BHe⁶⁺ at a bond length of 1.5, 4dσ state: a lower bound for an excited state, by cutting at its nodes

An electron moves around two fixed nuclei on the z axis: A, of charge 5, at z = −0.75, and B, of charge 2, at z = 0.75. The boron nucleus is A, not B. The electron's distances are a from A and b from B. In atomic units, without the constant Coulomb energy between A and B,
  H = −∇²/2 + V, with V = −5/a − 2/b.
Use the prolate spheroidal coordinates λ = 2(a + b)/3 and μ = 2(a − b)/3, and let p = λ² − μ², so that λ ≥ 1, −1 ≤ μ ≤ 1 and V = 4μ/p − 28λ/(3p). The eigenfunctions with angular momentum 0 about the axis can be taken to be a function of λ times a function of μ. E is the energy of the one with one node in λ and two nodes in μ, named here by its united-atom limit. Numerically, E ≈ −1.81974 (computed). The task is to prove E ≥ −1.83 without a basis set.

On functions of λ and μ, 1.125p(H + 1.83) acts as the sum of
  L = −(λ² − 1)∂²/∂λ² − 2λ∂/∂λ + 2.05875λ² − 10.5λ and
  M = −(1 − μ²)∂²/∂μ² + 2μ∂/∂μ + 4.5μ − 2.05875μ².
Let F be L's eigenvalue with one node, and G be M's with two nodes. If −1.83 is replaced by a higher energy, F + G falls, because p > 0, and it vanishes at E. So the claim is that F + G ≥ 0. Numerically F ≈ −5.3172 and G ≈ 5.3727, so the two lower bounds can afford to lose 0.0555 between them.

To bound an eigenvalue with n nodes, cut the range at any n points. Vanishing there is n conditions, so by the min–max principle the eigenvalue is at least the lowest of the pieces' own lowest eigenvalues, for functions that vanish at the cuts. Nothing is lost if the cuts are at the true nodes. By Barta's inequality, a piece's lowest eigenvalue is at least the infimum of w = Lφ/φ, or Mφ/φ, for any smooth φ that is positive inside it. Take φ to be exp(−S) times a factor that vanishes at the cuts, with separate coefficients in S on each piece. Each round works on one variable, and first tries moving its cuts, if any are free to move. If there are none, or that wins back too little of the loss, it adds a term instead. The terms to try are drawn at random from a short list, with some constants sized from the computed mean of λ on its outermost piece. They are judged by the total over the pieces, since moving the cuts can share out a gain. Optimized values are only computed. The losses come from the printed numbers, as does the final percentage, which is rounded up.

A hydrogen-like 4d orbital with this energy has its radial node at r ≈ 1.57. At that distance from the axis in the midplane, λ = √(1 + 16r²/9), so first cut at λ = 2.3.
On 1 ≤ λ ≤ 2.3, with φ = (2.3 − λ) exp(−αλ),
  w = −α²(λ² − 1) + (2α − 10.5)λ + 2.05875λ² − 2α(λ² − 1)/(2.3 − λ) + 2λ/(2.3 − λ).
The best choice is α ≈ 0.195, for which inf w ≈ −7.47.
On λ ≥ 2.3, with φ = (λ − 2.3) exp(−αλ),
  w = −α²(λ² − 1) + (2α − 10.5)λ + 2.05875λ² + 2α(λ² − 1)/(λ − 2.3) − 2λ/(λ − 2.3).
The best choice is α ≈ 0.972, for which inf w ≈ −3.13.

First cut μ at the nodes of the united atom's spherical harmonic, μ = −0.58 and 0.58. With only μ in S, some piece has no bound (computed), so include μ² too.
On −1 ≤ μ ≤ −0.58, with φ = (−0.58 − μ) exp(−αμ − βμ²),
  w = 2β(1 − μ²) + (4.5 − 2α)μ − (4β + 2.05875)μ² − 2α(1 − μ²)/(−0.58 − μ) − 2μ/(−0.58 − μ) − 4βμ(1 − μ²)/(−0.58 − μ) − (1 − μ²)(α + 2βμ)².
The best choice is α ≈ 0.651 and β ≈ −0.192, for which inf w ≈ 0.3.
On −0.58 ≤ μ ≤ 0.58, with φ = (0.58 + μ)(0.58 − μ) exp(−αμ − βμ²),
  w = 2β(1 − μ²) + (4.5 − 2α)μ − (4β + 2.05875)μ² − (6μ² − 2)/((0.58 + μ)(0.58 − μ)) − 4αμ(1 − μ²)/((0.58 + μ)(0.58 − μ)) − 8βμ²(1 − μ²)/((0.58 + μ)(0.58 − μ)) − (1 − μ²)(α + 2βμ)².
The best choice is α ≈ 0.230 and β ≈ −0.209, for which inf w ≈ 5.4.
On 0.58 ≤ μ ≤ 1, with φ = (μ − 0.58) exp(−αμ − βμ²),
  w = 2β(1 − μ²) + (4.5 − 2α)μ − (4β + 2.05875)μ² + 2α(1 − μ²)/(μ − 0.58) + 2μ/(μ − 0.58) + 4βμ(1 − μ²)/(μ − 0.58) − (1 − μ²)(α + 2βμ)².
The best choice is α ≈ −1.06 and β ≈ 0.229, for which inf w ≈ 8.4.

Round 1. The bounds lose 2.2 on F and 5.1 on G, so work on G. The lowest piece is −1 ≤ μ ≤ −0.58. A piece's level rises as it shrinks, so adjust the cuts numerically, towards equal bounds. Rounded, the new cuts are at μ = −0.765 and 0.272, and inf w on the pieces is 5.3526, 5.3465 and 5.3458.

Round 2. The bounds lose 2.2 on F and 0.027 on G, so work on F. The lowest piece is 1 ≤ λ ≤ 2.3. A piece's level rises as it shrinks, so adjust the cut numerically, towards equal bounds. Rounded, the new cut is at λ = 1.92, and inf w on the pieces is −5.94 and −5.99.

Round 3. The bounds lose 0.67 on F and 0.027 on G, so work on F. An attempt to move the cut gains little. The piece whose bound is furthest below its own computed level is λ ≥ 1.92, where the best S is about λ, for which w is 13.24, −3.47, −5.97, −0.45 and 41.02 at λ = 2, 2.4, 3.3, 5.5 and 9.8. Try another term in S:
  term | inf w on each piece
  ln(5 + λ) | −5.68, −5.45
  1/(5 + λ) | −5.67, −5.03
  1/(1 + λ) | −5.63, −4.91
Keep 1/(1 + λ), which has the highest total, so that S = αλ + β/(1 + λ).

Round 4. The bounds lose 0.31 on F and 0.027 on G, so work on F. The lowest piece is 1 ≤ λ ≤ 1.92. A piece's level rises as it shrinks, so adjust the cut numerically, towards equal bounds. Rounded, the new cut is at λ = 1.87, and inf w on the pieces is −5.400 and −5.380.

Round 5. The bounds lose 0.083 on F and 0.027 on G, so work on F. An attempt to move the cut gains little. The piece whose bound is furthest below its own computed level is λ ≥ 1.87, where the best S is about 1.20906λ + 3.79/(1 + λ), for which w is −5.030, −5.118, −5.358, −3.993 and 12.621 at λ = 1.9, 2.4, 3.3, 5.5 and 9.8. Try another term in S:
  term | inf w on each piece
  ln(λ) | −5.393, −5.250
  λ³ | −5.393, −5.380
  ln(1 + λ) | −5.392, −5.202
On the unbounded piece, λ² or λ³ would send w to −∞, so neither is ever used there, and the last entry in such a row is just the old bound.
Keep ln(1 + λ), which has the highest total, so that S = αλ + β/(1 + λ) + γ ln(1 + λ).

Round 6. The bounds lose 0.075 on F and 0.027 on G, so work on F. The lowest piece is 1 ≤ λ ≤ 1.87. A piece's level rises as it shrinks, so adjust the cut numerically, towards equal bounds. Rounded, the new cut is at λ = 1.85521, and inf w on the pieces is −5.3178 and −5.3178.

The bounds are now about −5.3178 and 5.3458, whose sum is safely positive. So it is enough to prove F ≥ −5.33 and G ≥ 5.33. On each piece, try subsets of the terms, and keep the fewest that leave room for rounding. Round their coefficients one at a time, optimizing the rest again. With these rounded coefficients, each piece's inequality is one for a polynomial on an interval, and is proved by Bernstein subdivision:
  1 ≤ λ ≤ 1.85521: φ = (1.85521 − λ) exp(−S) with S = 1.316λ + 1.7/(1 + λ) − ln(1 + λ) gives w ≥ −5.33
  λ ≥ 1.85521: φ = (λ − 1.85521) exp(−S) with S = 1.43λ + 0.88/(1 + λ) − 1.6 ln(1 + λ) gives w ≥ −5.33
  −1 ≤ μ ≤ −0.765: φ = (−0.765 − μ) exp(−S) with S = 2.2μ + 0.25μ² gives w ≥ 5.33
  −0.765 ≤ μ ≤ 0.272: φ = (0.765 + μ)(0.272 − μ) exp(−S) with S = 0.73μ − 0.11μ² gives w ≥ 5.33
  0.272 ≤ μ ≤ 1: φ = (μ − 0.272) exp(−S) with S = −0.16μ + 0.04μ² gives w ≥ 5.33
Hence F + G ≥ 0, and E ≥ −1.83, which is within 0.57% of the computed E.